Proving the ground-state spin of a Möbius ladder with 3 rungs as a site energy varies

The six sites have one orbital each, and the nine bonds are 1–2–3–4–5–6, 1–4, 1–6, 2–5 and 3–6. The Hamiltonian is H = −t Σ hᵢⱼ + U Σ nᵢ↑nᵢ↓, where hᵢⱼ = Σσ (c†ᵢσ cⱼσ + h.c.) hops along a bond. Here t = 1 and U = 6, so energies are in units of t.

Let H(λ) be this Hamiltonian with the energy of sites 1, 2 and 3 raised by λ. E(S) is the finite model's lowest energy with four electrons and total spin S. Which spin is lowest at each point of 0 ≤ λ ≤ 6?

Lower bounds are rounded down (after a tiny safety margin that can shift even round values), intervals where the spin is proved are rounded inwards, and those that contain a crossing outwards. Percentages come from the printed intervals.

Values on a grid prove nothing in between, but each E is a minimum of functions linear in λ, and so is concave. It therefore lies above the chord through any two lower bounds, between their points, and below the straight line ⟨H(λ)⟩ of any one trial state, whose slope is that state's occupation of the shifted sites. The lower bounds below come from verified Cholesky factorizations (the numbers of multiplets are 105 for S = 0 and 105 for S = 1; 0.3 s in all), and the lines from the lowest state at each point, rounded upwards.

λ | E(0) ≥ | line above E(0) | E(1) ≥ | line above E(1) | other spins ≥
0 | −4.5075 | −4.5074 + 2.0039λ | −4.5258 | −4.5257 + 2.0682λ | −3.0001
0.2 | −4.2070 | −4.5023 + 1.4774λ | −4.2091 | −4.5217 + 1.5633λ | −2.7032
0.23 | −4.1627 | −4.5008 + 1.4702λ | −4.1623 | −4.5204 + 1.5574λ | −2.6592
0.4 | −3.9161 | −4.4887 + 1.4318λ | −3.9005 | −4.5097 + 1.5235λ | −2.4126
1 | −3.0921 | −4.4123 + 1.3204λ | −3.0224 | −4.4263 + 1.4041λ | −1.5769
2 | −1.8431 | −4.2142 + 1.1857λ | −1.7121 | −4.1545 + 1.2213λ | −0.2887
4 | 0.3307 | −3.6536 + 0.9962λ | 0.4220 | −3.2585 + 0.9202λ | 2.0340
4.85 | 1.1440 | −3.2964 + 0.9156λ | 1.1506 | −2.6956 + 0.7931λ | 2.9640
5 | 1.2801 | −3.2197 + 0.9λ | 1.2679 | −2.5815 + 0.7699λ | 3.1260
6 | 2.1229 | −2.5625 + 0.781λ | 1.9592 | −1.7157 + 0.6126λ | 4.1932

The lines above E(0) from λ = 2 and 4 meet at λ ≈ 2.9583, at a height of −0.7065. The nearest rival chord, under E(1), is at −0.6895 there and clears both ends too, so S = 0 on that whole interval. Between λ = 5 and 4.85, the chord under E(0) minus the line −2.5815 + 0.7699λ above E(1) goes from 0.0121 to −0.008515, which gives S = 1 from 5 down to 4.912. Between λ = 4.85 and 5, the chord under E(1) minus the line −3.2964 + 0.9156λ above E(0) goes from 0.00634 to −0.0137, which gives S = 0 from 4.85 up to 4.897. The points were chosen one at a time, each near the middle of a long stretch that was still open. Using every interval's chords and the lines from its two ends, they decide this much:

point added | proved | share of the range left open
0 and 6 | S = 1 on (0, 0.01) and (5.67, 6) | 94%
4 | S = 1 on (0, 0.02) and (5.43, 6); S = 0 on (3.63, 4.39) | 78%
2 | S = 1 on (0, 0.02) and (5.43, 6); S = 0 on (1.41, 4.39) | 41%
1 | S = 1 on (0, 0.02) and (5.43, 6); S = 0 on (0.63, 4.39) | 28%
5 | S = 1 on (0, 0.02) and (4.94, 6); S = 0 on (0.63, 4.77) | 13%
0.4 | S = 1 on (0, 0.04) and (4.94, 6); S = 0 on (0.29, 4.77) | 7.0%
0.2 | S = 1 on (0, 0.21) and (4.94, 6); S = 0 on (0.24, 4.77) | 3.3%
4.85 | S = 1 on (0, 0.218) and (4.911, 6); S = 0 on (0.235, 4.897) | 0.52%
0.23 | S = 1 on (0, 0.223) and (4.911, 6); S = 0 on (0.227, 4.897) | 0.30%

The triplet and the singlet cross somewhere in 0.223 ≤ λ ≤ 0.227. At λ = 0.23 their lines' slopes are 1.5574 and 1.4702, so raising λ favours the singlet. The singlet and the triplet cross somewhere in 4.897 ≤ λ ≤ 4.911. At λ = 4.85 their lines' slopes are 0.9156 and 0.7931, so raising λ favours the triplet.